Delsarte–Yudin bounds for 31 particles on the sphere S² with the attractive–repulsive power law r⁶ − 10r²

N = 31 classical particles lie on the unit sphere in ℝ³, and r is the chord between two. The energy E sums r⁶ − 10r² over all 465 pairs, and E₀ is its minimum. Particles may coincide.

Bounds are rounded outwards (lower ones down, upper ones up). Gaps and the slack on the trial come from the printed bounds.

Write r⁶ − 10r² as f(t), with t = x·y = 1 − r²/2. The zonal polynomials of S² are P₁ = t, P₂ = (3t² − 1)/2, P₃ = (5t³ − 3t)/2, P₄ = (35t⁴ − 30t² + 3)/8, P₅ = (63t⁵ − 70t³ + 15t)/8, … By the addition theorem, each structure factor S_k = 1 + (2/31) Σ_pairs P_k(t) is a sum of squares. For h = Σ c_k P_k,
E = 480.5 c₀ − 15.5 h(1) + Σ_pairs (f − h) + 15.5 Σ_(k≥1) c_k S_k,
so E₀ ≥ 480.5 c₀ − 15.5 h(1) if h ≤ f and c₁, c₂, … ≥ 0. Numerically f = −4.00 − 8.80 P₁ + 16.0 P₂ − 3.20 P₃. The negative P₁ term rules out h = f.

Linear programs find h, and interval arithmetic proves h ≤ f. The dual optimum (uncertified) gives a particle w partners at each contact point t, and its first negative S_k shows the least degree worth trying next.
degree | t (w) with w ≥ 0.01 | f(t) | lower bound | next S_k ≤ −0.002 (k ≤ 30) | seconds
1 | 0.087 (30) | −12.172 | −5660 | S₂ = −14 | 0.01
2 | 0.225 (21.8), 1 (8.2) | −11.776, 0 | −3973.5 | – | <0.01

The best of 300 descents puts the particles on 3 sites, to within r = 0.02: 1 site holding 11 and 2 sites holding 10. Pairs of sites lie at t = 0.087 (×3). Its S_k start 12, 0.27, 7.7, 18, 14, 4.9. Its verified energy gives −3973.5 ≤ E₀ ≤ −3894.9. Random positions average −1860, so the correlation energy (the amount that the upper bound saves) is 2035. Relative to the correlation energy, the gap is 87% at degree 1 and 3.9% at 2.

A short certificate is exactly
h = −8.271 + 8.27 P₂,
with h ≤ f proved on 10 subintervals. It has h(1) = −0.001 against f(1) = 0, so E₀ ≥ −3974.2. Its slack on the trial is 79.3. From unrounded values, S₂ supplies 43.2% of that. The table shares out the rest, assigning the trial's pairs to the nearest local minimum of f − h.
t | P₂ | f | h | pairs | share of slack
0.225 | −0.424 | −11.776 | −11.778 | 320 | 56.6%
1 | 1 | 0 | −0.001 | 145 | 0.2%

The same h gives E₀ ≥ −4.1355N² + 0.0005N for every N.
N | lower | trial's sites × occupancy | upper
29 | −3478.0 | 2×10 + 1×9 | −3408.0
30 | −3722.0 | 3×10 | −3651.4
31 | −3974.2 | 1×11 + 2×10 | −3894.9
32 | −4234.8 | 2×11 + 1×10 | −4150.5
33 | −4503.6 | 3×11 | −4418.2

Must particles come close? If all pairs have r ≥ r₀, h ≤ f is only needed there, and degree 30 gives E ≥ −3962.3 for r₀ = 0.1, E ≥ −3900.7 for r₀ = 0.2 and E ≥ −3808.8 for r₀ = 0.3. The last exceeds the upper bound, so every ground state has a pair with r < 0.3.